Relaxation of a shock in a biased exclusion process with up to 2 particles a site

A particle hops from a site with a to a neighbour with b at rate u(a)v(b) times 2/3 to the right and 1/3 to the left, where u(1…2) = 1, 3 and v(0…1) = 3, 1. Detailed balance makes minus the generator similar to a symmetric H = Σhᵢ on the infinite chain. Bound Δ, the infimum of its positive spectrum over finite changes to the empty chain, the full chain and the kink that is empty on the left and full on the right.

All bounds are rounded outwards (lower ones down, upper ones up). The percentage width comes from the printed bounds, as does the percentage after “more than”, which is rounded up.

By occupations, minus the generator has these nonzero blocks on one bond:
01 10 (and 1 more with this spectrum): [[1,−1], [−2,2]], eigenvalues 0, 3
02 11 20: [[9,−9,0], [−2,3,−1], [0,−18,18]]/3, characteristic polynomial x(x² − 10x + 23), eigenvalues 0, 5 − √2, 5 + √2
The largest eigenvalue of any block is at most 13/2. The slowest blocks on two bonds are
001 010 100 (and 1 more with this spectrum): [[1,−1,0], [−2,3,−1], [0,−2,2]], characteristic polynomial x(x² − 6x + 7), eigenvalues 0, 3 − √2, 3 + √2
002 011 020 101 110 200 (and 1 more with this spectrum): [[9,−9,0,0,0,0], [−2,6,−1,−3,0,0], [0,−18,27,0,−9,0], [0,−6,0,9,−3,0], [0,0,−2,−6,9,−1], [0,0,0,0,−18,18]]/3, characteristic polynomial x(x⁵ − 26x⁴ + 252x³ − 1134x² + 2351x − 1764), eigenvalues 0, 1.75, 3.53, 4.53, 6.53, …
012 021 102 111 120 201 210: [[6,−3,−3,0,0,0,0], [−6,15,0,−9,0,0,0], [−6,0,15,−9,0,0,0], [0,−2,−2,6,−1,−1,0], [0,0,0,−18,21,0,−3], [0,0,0,−18,0,21,−3], [0,0,0,0,−6,−6,12]]/3, characteristic polynomial x(x − 5)(x − 7)(x⁴ − 20x³ + 135x² − 352x + 292), eigenvalues 0, 1.58, 3.29, 5, 6.51, …

Upper bounds. A lone particle or hole has the band w(1 − (2√2/3)cos k), with w = 3, so Δ ≤ 0.1716. A kink's sector has exactly one zero mode, so by min–max the second level of any truncation is at least Δ. The configurations …00122…, …001022…, …002122…, …0010022…, …0011122…, …0022122… give [[6,−3,−3,0,0,0], [−6,18,0,−3,−9,0], [−6,0,18,0,−9,−3], [0,−6,0,18,0,0], [0,−2,−2,0,12,0], [0,0,−6,0,0,18]]/3, whose lowest level is about 0.853 and whose second is at most 3.24. A droplet, a few particles in the empty chain or holes in the full one, has no zero mode, so its first level counts. It is taken up to translation, at k = 0. Keeping more and more configurations, and leaving out sectors that repeat a last bound:
sector of | configurations kept | Δ ≤ | seconds, including any abandoned larger truncations
…0022… | 5, 19, 147 | 3.56, 2.29, 0.909 | 0.7
…00122… | 6, 22, 164 | 3.24, 1.70, 0.903 | 0.8
…00200… | 3, 5, 9, 15, 31 | 1.28, 0.629, 0.415, 0.362, 0.344 | 0.05
…002100… | 8, 19, 53, 134, 526 | 1.71, 0.936, 0.622, 0.537, 0.507 | 1

Lower bounds. Let εₘ be the least nonzero level of m consecutive terms with open ends. Terms more than 1 apart commute, so their products are ≥ 0, and ‖h‖ ≤ 13/2. Squaring the block and adding its translates, as Knabe did, then gives Δ ≥ (mεₘ − 13/2)/(m − 1), which no length below makes positive. More flexibly, a semidefinite program makes Σᵢⱼhᵢhⱼ/(m − |i − j|) − γΣhᵢ/m + Y⊗1 − 1⊗Y ≥ 0 on the block, where Y acts on the excited states of m − 1 terms, within each class of strings that they connect. Over all translates Y cancels and only distant products are missing, so H² ≥ γH and Δ ≥ γ.
m | largest matrix | εₘ ≥ | particles in it | unknowns in Y | γ | seconds
2 | 7 | 1.583 | 3 | 5 | 0.0826 | 0.04
3 | 19 | 0.9813 | 4 | 57 | 0.154 | 0.07
4 | 51 | 0.6888 | 5 | 513 | 0.1623 | 0.3
5 | 141 | 0.5190 | 6 | 4355 | 0.1625 | 20
6 | 393 | 0.4161 | 7 | – | not run | 0.3

What mattered at m = 4. Each version of that inequality is limited by a worst block state (uncertified), whose products at distance 0, 1, … add up to about the best γ, in units of its energy. With Y = 0 it has 14, 36, 36, 14% of its energy on successive terms, whereas Y forces equal shares.
version | % of its energy in the leading parts of h, by particles n on the bond | products by distance | γ
Y = 0 | n = 2: 46, n = 1: 27, n = 3: 27 | 3.439, −3.673, 0.022, 0.001 | none
no products beyond distance 1 | n = 1: 36, n = 3: 36, n = 2: 28 | 3.293, −3.145 | 0.148
full | n = 1: 42, n = 3: 42, n = 2: 16 | 3.161, −3.003, 0.004, 0.0002 | 0.1623

So 0.1625 ≤ Δ ≤ 0.1716, a width of 5.3% of the upper bound. No kink or droplet has a positive level more than 5.4% below the lower of the lone particle's and hole's bands.